Casimir bounds for a Heisenberg magnet on an infinite decorated chain of three sites per cell

Site i has spin sᵢ and spin vector Sᵢ (ħ = 1). H is the sum of h over all shifts of the site numbers by multiples of 3. Enclose the ground-state energy per cell, e₀, for
  (a) h = S₁·S₂ + S₁·S₃ + S₁·S₅ + S₂·S₃ + 4S₂·S₄ + 4S₃·S₅, with all spins 1/2
  (b) h = S₁·S₂ + S₁·S₃ + S₁·S₅ + S₂·S₃ + S₂·S₄ + S₃·S₅, with spin 1/2 on sites 1 and 3; 3/2 on site 2
  (c) h = S₁·S₂ + 2S₁·S₃ + 4S₁·S₅ + 4S₂·S₃ + S₂·S₄ + 4S₃·S₅, with all spins 5/2

Bounds are rounded outwards (lower ones down, upper ones up). Percentages come from the rounded numbers as printed.

(a) Giving each term its own lowest eigenvalue, e₀ ≥ −9. Larger blocks can do better, and the addition of angular momenta solves some of them. Translates of a term count as the same term.

If the spins of two groups of sites add up to p ≥ q, the scalar product of their spin vectors is at least −q(p + 1). Allowing stars (a site with some of its neighbours), write h as the sum of the left sides in
  (1/2)S₄·(S₂ + S₆) ≥ −(1/2)·(1/2)·2 = −1/2
  (5/2)S₅·(S₃ + S₇) ≥ −(5/2)·(1/2)·2 = −5/2
  S₅·(S₁ + S₃ + S₄ + S₆ + S₇) ≥ −(1/2)·(7/2) = −7/4
  (1/2)S₃·(S₁ + S₅) ≥ −1/2
The shared terms add up: 1/2 + 5/2 + 1 = 4 for S₂·S₄; 1/2 + 1/2 = 1 for S₁·S₃; 5/2 + 1 + 1/2 = 4 for S₃·S₅. So e₀ ≥ −21/4 = −5.25.

Over all pairs of a group with total spin S, Σ Sᵢ·Sⱼ = [S(S+1) − Σ sᵢ(sᵢ+1)]/2. Allowing fully connected groups, write h as the sum of the left sides in
  (1/2)S₄·(S₂ + S₆) ≥ −1/2
  (5/2)S₅·(S₃ + S₇) ≥ −5/2
  (1/2)S₅·(S₃ + S₄ + S₆ + S₇) ≥ −(1/2)·(1/2)·3 = −3/4
  (1/2)S₅·(S₁ + S₃ + S₄ + S₆ + S₇) ≥ −(1/2)·(1/2)·(7/2) = −7/8
  (1/2)[S₁·S₃ + S₁·S₅ + S₃·S₅] ≥ (1/2)(3/4 − 3·(3/4))/2 = −3/8
Here 1/2 + 5/2 + 1/2 + 1/2 = 4 for S₂·S₄; 1/2 + 1/2 = 1 for S₁·S₃, S₁·S₂, S₂·S₃, S₁·S₅; 5/2 + 1/2 + 1/2 + 1/2 = 4 for S₃·S₅. So e₀ ≥ −5. Allowing bipartite blocks (two groups with every bond between them) gains nothing.

For an upper bound, take the state, repeated every three sites, with
  S₃ + S₇ (spin 1) and S₅ coupled to spin 1/2 up, with scalar product −1 and ⟨S₃ᶻ⟩ = ⟨S₇ᶻ⟩ = 1/3, ⟨S₅ᶻ⟩ = −1/6
In a group of sites at its largest spin p, Sᵢ acts as sᵢ/p times the group's spin, and an inner bond gives sᵢsⱼ. The moments follow from a rule: if spins p and q are coupled to total spin S with Sᶻ = S, the first has the mean z component [S(S+1) + p(p+1) − q(q+1)]/(2S + 2). A bond between separate factors of the state gives ⟨Sᵢᶻ⟩⟨Sⱼᶻ⟩. This gives ⟨h⟩ = (1/3)·(−1/6) + (1/3)·(1/3) + (1/3)·(−1/6) + (−1/6)·(1/3) + 4·(−1/2) + 4·(−1/2) = −73/18 ≤ −4.0555.

Hence −5 ≤ e₀ ≤ −4.0555, a gap of 23% of the trial energy's depth below the spectrum's mean (at 0). A ring of 12 sites gives −4.222 (uncertified).

(b) Term by term, e₀ ≥ −7.

Allowing stars, write h as the sum of the left sides in
  S₄·(S₂ + S₅ + S₆ + S₈) ≥ −(1/2)·6 = −3
  S₃·(S₂ + S₅) ≥ −(1/2)·4 = −2
So e₀ ≥ −5. Allowing fully connected groups gains nothing. Allowing bipartite blocks gains nothing.

For an upper bound, take the state, repeated every six sites, with
  S₅ + S₈ (spin 3) and S₄ + S₆ + S₇ (spin 3/2) coupled to spin 3/2 up, with scalar product −6 and ⟨S₄ᶻ⟩ = ⟨S₆ᶻ⟩ = ⟨S₇ᶻ⟩ = −3/10, ⟨S₅ᶻ⟩ = ⟨S₈ᶻ⟩ = 6/5
  S₃ᶻ = −1/2
Two cells give e₀ ≤ [−1 + (−3/10)·(−1/2) + (−3/10)·(6/5) + (6/5)·(−1/2) + (6/5)·(−3/10) + (−1/2)·(6/5) − 1 + 1/4 − 1 − 1 − 1 − 1]/2 = −3.76.

Hence −5 ≤ e₀ ≤ −3.76, a gap of 33% of the trial energy's depth below the spectrum's mean (at 0). A ring of 9 sites gives −4.447.

(c) Term by term, e₀ ≥ −140.

Allowing stars, write h as the sum of the left sides in
  S₁·(S₃ + S₅) ≥ −(5/2)·6 = −15
  2S₅·(S₁ + S₃ + S₆) ≥ −2·(5/2)·(17/2) = −85/2
  S₅·(S₁ + S₃ + S₄ + S₆ + S₇) ≥ −(5/2)·(27/2) = −135/4
  S₃·(S₁ + S₂ + S₅) ≥ −(5/2)·(17/2) = −85/4
Here 1 + 1 = 2 for S₁·S₃; 1 + 2 + 1 = 4 for S₁·S₅; 2 + 1 + 1 = 4 for S₃·S₅, S₂·S₃. So e₀ ≥ −225/2 = −112.5.

Allowing fully connected groups, write h as the sum of the left sides in
  2S₅·(S₁ + S₃ + S₆) ≥ −85/2
  S₅·(S₁ + S₃ + S₆ + S₇) ≥ −(5/2)·11 = −55/2
  S₁·S₂ + S₁·S₃ + S₂·S₃ ≥ (3/4 − 3·(35/4))/2 = −51/4
  S₁·S₃ + S₁·S₅ + S₃·S₅ ≥ −51/4
Here 2 + 1 + 1 = 4 for S₁·S₅, S₃·S₅, S₂·S₃; 1 + 1 = 2 for S₁·S₃. So e₀ ≥ −191/2 = −95.5. Allowing bipartite blocks gains nothing.

For an upper bound, take the state, repeated every three sites, with
  S₁ᶻ = S₃ᶻ = 5/2, S₂ᶻ = −5/2
This gives ⟨h⟩ = (5/2)·(−5/2) + 2·(5/2)·(5/2) + 4·(5/2)·(−5/2) + 4·(−5/2)·(5/2) + (−5/2)·(5/2) + 4·(5/2)·(−5/2) = −75.

Hence −95.5 ≤ e₀ ≤ −75, a gap of 27% of the trial energy's depth below the spectrum's mean (at 0).